Exactly solvable pieces for the mixed-spin (1, 1/2) Heisenberg model on a bond-depleted body-centred cubic lattice, J = (1, 1, 1/3)

Spins 1 (A and C sites) and 1/2 (B sites) sit on an infinite body-centred cubic lattice with 1/4 of its bonds removed. Its 3D cell has four sites (A, B1, B2, C), and C(0,0,1) is C shifted by (0,0,1) cells. Each cell's twelve bonds form three symmetry classes:
class 1, J₁ = 1: B1–C, B1–C(0,0,1), B2–C, B2–C(0,1,0) (making sheets)
class 2, J₂ = 1: A–B1(−1,0,0), A–B1(−1,1,0), A–B2(−1,0,0), A–B2(−1,0,1) (making sheets)
class 3, J₃ = 1/3: A–B1, A–B1(0,1,0), A–B2, A–B2(0,0,1) (making sheets)
H = Σ J Sᵢ·Sⱼ counts each bond once, with ħ = 1. Bound the ground-state energy per site, e.

Decimal bounds are rounded outwards (lower ones down, upper ones up). Gaps and percentages come from the printed numbers.

Let cₖ be the mean of ⟨S·S⟩ over class k. The classes have 1, 1 and 1 bonds per site, so e = c₁ + c₂ + (1/3)c₃. An operator inequality on a small piece, averaged over its symmetry copies, constrains c₁, c₂ and c₃ in any state. Minimizing e under such constraints gives a lower bound. A piece's sites are numbered as listed, and a sum of spins shares its letter with its quantum number.

Single bonds allow −1 ≤ c₁, c₂, c₃ ≤ 1/2 for spins 1/2 and 1, so e ≥ −7/3, with the optimum c = (−1, −1, −1).

Stars.
(a) On the four-arm star {B1, C, A(1,0,0), C(0,0,1), A(1,−1,0)}, K = S₂+S₃+S₄+S₅ and T = S₁+K give S₁·K = (1/2)T(T+1) − (1/2)K(K+1) − 3/8, with minimum −5/2 at (K, T) = (4, 7/2) (next −2 at (3, 5/2), then −3/2 at (2, 3/2)). Its bonds 1–2, 1–4 (class 1) and 1–3, 1–5 (class 2) give 2c₁ + 2c₂ ≥ −5/2, which the last optimum's −4 violates.
(b) On the six-arm star {B1, A, C, A(1,0,0), A(0,−1,0), C(0,0,1), A(1,−1,0)}, K = S₂+…+S₇ and T = S₁+K give S₁·K = (1/2)T(T+1) − (1/2)K(K+1) − 3/8, with minimum −7/2 at (K, T) = (6, 11/2) (next −3 at (5, 9/2), then −5/2 at (4, 7/2)). Its bonds 1–3, 1–6 (class 1), 1–4, 1–7 (class 2) and 1–2, 1–5 (class 3) give 2c₁ + 2c₂ + 2c₃ ≥ −7/2, which the last optimum's −6 violates.
By (a) and (b), e = (1/3)(2c₁ + 2c₂) + (1/6)(2c₁ + 2c₂ + 2c₃) ≥ −5/6 − 7/12 = −17/12, now at c = (−3/4, −1/2, −1/2).

Complete multipartite pieces.
(c) On the square {B1(−1,0,0), B2(−1,0,0), A, C(−1,0,0)} (opposite corners first), K = S₁+S₂, L = S₃+S₄ and T = K+L give K·L = (1/2)T(T+1) − (1/2)L(L+1) − (1/2)K(K+1), with minimum −3 at (K, L, T) = (1, 2, 1) (next −2 at (1, 1, 0)). Its bonds 1–4, 2–4 (class 1) and 1–3, 2–3 (class 2) give 2c₁ + 2c₂ ≥ −3, which the last optimum's −5/2 satisfies.
They gain nothing, as c = (−3/4, −1/2, −1/2) still satisfies all 4 inequalities kept for these pieces. The others aren't listed here.

Trial states give upper bounds.
Put B1 and B2 down and A and C up in every cell. Then 4 of 4, 4 of 4 and 4 of 4 bonds are antiparallel, so c = (−1/2, −1/2, −1/2) and e ≤ −7/6 < −1.1666.
On each antiparallel bond of class 1 or 2, with i up and j down, now apply exp(−2iθ SˣᵢSʸⱼ), and write s = sin θ, u = cos θ. These gates commute, and a partner of spin S shortens a site's mean spin by u^(2S). Summing 2S over a site's partners gives m = 4 (A, C) and 8 (B1, B2). With g = uᵐ⁻¹, a gated bond's ⟨S·S⟩ is multiplied by gᵢgⱼ + s(gᵢ + gⱼ), and any other's by u^(2S) for each partner that its ends don't share:
  c₁ = −(1/2)u¹⁰ − (1/2)su³ − (1/2)su⁷
  c₂ = −(1/2)u¹⁰ − (1/2)su³ − (1/2)su⁷
  c₃ = −(1/2)u¹²
At s = 0.15, c ≈ (−0.58797, −0.58797, −0.43618) and e ≤ −1.3213.

Each row keeps the pieces above it, except in the last column. Gaps run from the exact fractions above to the −1.3213 of the gated state, relative to its magnitude.
pieces added | inequalities kept for these pieces (the strongest for each left side) | e ≥ | gap | e ≥ from these and single bonds
single bonds | 6 | −2.3334 | 77% | −2.3334
stars | 18 | −1.4167 | 7.2% | −1.4167
complete multipartite pieces | 4 | −1.4167 | 7.2% | −1.6667
The last column also rests on:
  2c₁ + 2c₂ + 2c₃ ≥ −4, from equal weights on the complete bipartite graph of 2 + 3 sites {B1, B2, A, C, A(1,0,0)}
  for complete multipartite pieces, e = (1/3)(2c₁ + 2c₂) + (1/6)(2c₁ + 2c₂ + 2c₃) ≥ −1 − 2/3 = −5/3
Of the inequalities kept in all rows together, 18 aren't printed above, as no bound in the table needs them.

So −1.4167 ≤ e ≤ −1.3213. The gated state leaves slack 0.1481 in (a) and 0.2758 in (b). Multiplied by 1/3 and 1/6, that is 52% and 48% of the gap of 0.0954. With e ≤ −1.3213, single bonds and the lettered inequalities force c₁ ≤ −0.106; c₂ ≤ −0.106; −0.644 ≤ c₃ ≤ −0.213.

Varying J₂ alone also uses:
  2c₁ ≥ −3/2, from equal weights on the two-arm star {B1, C, C(0,0,1)}
  2c₁ + c₃ ≥ −2, from equal weights on the three-arm star {B1, A, C, C(0,0,1)}
  c₁ + 2c₂ ≥ −2, from equal weights on the three-arm star {B1, C, A(1,0,0), A(1,−1,0)}
  2c₂ + 2c₃ ≥ −5/2, from equal weights on the four-arm star {B1, A, A(1,0,0), A(0,−1,0), A(1,−1,0)}
The bound is then a broken line:
J₂ | optimal c | e ≥
0 to 1 | (−3/4, −1/2, −1/2) | −11/12 − (1/2)J₂
1 to 2 | (−1/2, −3/4, −1/2) | −2/3 − (3/4)J₂